Bosons with three-body repulsion on the breathing kagome lattice at filling 2

Each site of the infinite breathing kagome lattice (up and down triangles share corners) holds any number of bosons, n = b†b. A site has 2 up bonds and 2 down bonds.
H = −Σ_up K_ij − ½ Σ_down K_ij + Σ u_i, with K_ij = b_i†b_j + h.c. and u = 15n(n − 1) + 20n(n − 1)(n − 2).
Bound e, the lowest energy per site at mean density ⟨n⟩ = 2.

Bounds and percentage ranges are rounded outwards (lower ends down, upper ends up). Gaps and other percentages come from the printed numbers.

Anderson's bound writes H as a sum of overlapping cluster Hamiltonians h, each at least its lowest level. A chemical potential handles the density: replacing u by v = u − 40n shifts e by −80. Each h conserves N = Σ n, so small N can be diagonalized (levels at or near the minimum are rounded down, to certified floors). For the tail of large N, h is bounded by a sum of one-site floors, since ±K_ij ≤ n_i + n_j.
An up bond has h = −K₁₂ + (1/3)(v₁ + v₂). On |2, 2⟩, |3, 1⟩, |4, 0⟩ (symmetrized) it is [−100/3, −2√3, 0; −2√3, 50/3, −2; 0, −2, 500/3]. For N = 0…4 the lowest levels are 0, −14.3333, −27.0518, −32.0483, −33.57229. For whole n the floor is (20/3)n³ − 15n² − 6n ≥ 40n − 296/3 on each end, so h ≥ 40N − 592/3, which is at least 2.66666 from N = 5 on.
A down bond has 1/2 times the h of an up bond.
So e ≥ 80 − 33.57229 − 16.78615 ≥ 29.6415.

Trial states bound e from above. The best Gutzwiller product of one-site states that was found has n = 2. On-site energy 30 and hopping 0 give e ≤ 30.0000. Products of clusters of 2 sites, holding 1/3 of the up bonds and 1/6 of the down bonds, give 29.9701. Those of 3 sites, holding all the up bonds, give 29.9174. A pair gas starts from n = 2 everywhere, with energy 30. Exciting a bond to (|3, 1⟩ + |1, 3⟩)/√2 costs Δ = 150, with matrix element τ = 2√3 and √3 on up and down bonds. Let ψ be the square root of a distribution that excites disjoint bonds with weight y² each, y = 0.023 and 0.012. As ψ ≥ 0 and no off-diagonal element of H is positive, other hops can be dropped, and a bond that is excited with probability w adds at most w(Δ − 2τ/y). The monomer–dimer recursion gives w ≥ 0.0005278 and 0.0001436. With 1 and 1 bonds per site that adds at most −0.0997, so e ≤ 29.9003.

In the table, a cluster's bonds first have equal weights within a class, each with its share of its ends. Then each u, n and bond gets its own weight. The chemical potential is optimized for every entry. Sectors up to the listed N are certified one by one, on symmetric states, which hold the lowest level by Perron–Frobenius. A star is all the bonds at one site. A double star is a bond and every bond that touches it. A star's rim is the bonds among its tips. 'With all neighbours' adds every adjacent site, and all bonds among them. An asterisk means that the tail's floor is reached, so a higher N could do better. Gaps from the reweighted bounds to 29.9003 are relative to T = 0.200, the size of the retained hopping energy in the pair gas.
clusters | sites | N ≤ | states in the largest sector | e ≥ (equal) | e ≥ (reweighted) | gap | seconds
bonds | 2, 2 | 24 | 13 | 29.6415 | 29.6415 | 129% | 0.2
triangles | 3, 3 | 9 | 12 | 29.8111 | 29.8111 | 45% | 0.1
stars | 5 | 14 | 960 | 29.8452 | 29.8931 | 3.6% | 1
stars with their rims | 5 | 14 | 960 | 29.8423 | 29.8933 | 3.5% | 1
double stars | 7, 7 | 20 | 36617 | 29.8584 | 29.8948* | 2.8% | 240
bonds with all neighbours | 7, 7 | 20 | 36617 | 29.8541 | 29.8948* | 2.8% | 150

For the bonds with all neighbours, leaving the weights of n, of u or of the bonds unoptimized gives 29.8718, 29.8651 or 29.8638. With all weights free, also making equivalent sites agree on every P(n) up to n = 5 gives 29.8950. Thus 29.8950 ≤ e ≤ 29.9003, and the Gutzwiller bound is too high by 49% to 53% of T.

With the hopping scaled by s, using reweighted stars with their rims (the Gutzwiller bound stays at 30):
s | e ≥
1/4 | 29.9935
1/2 | 29.9741
3/4 | 29.9409
5/4 | 29.8306
3/2 | 29.7520
2 | 29.5439 (limited by the tail)
As e is concave in s, the true hopping energy at s = 1 is at least (29.8306 − 29.9003)/0.25 = −0.2788 and at most (29.9003 − 29.9409)/0.25 = −0.1624.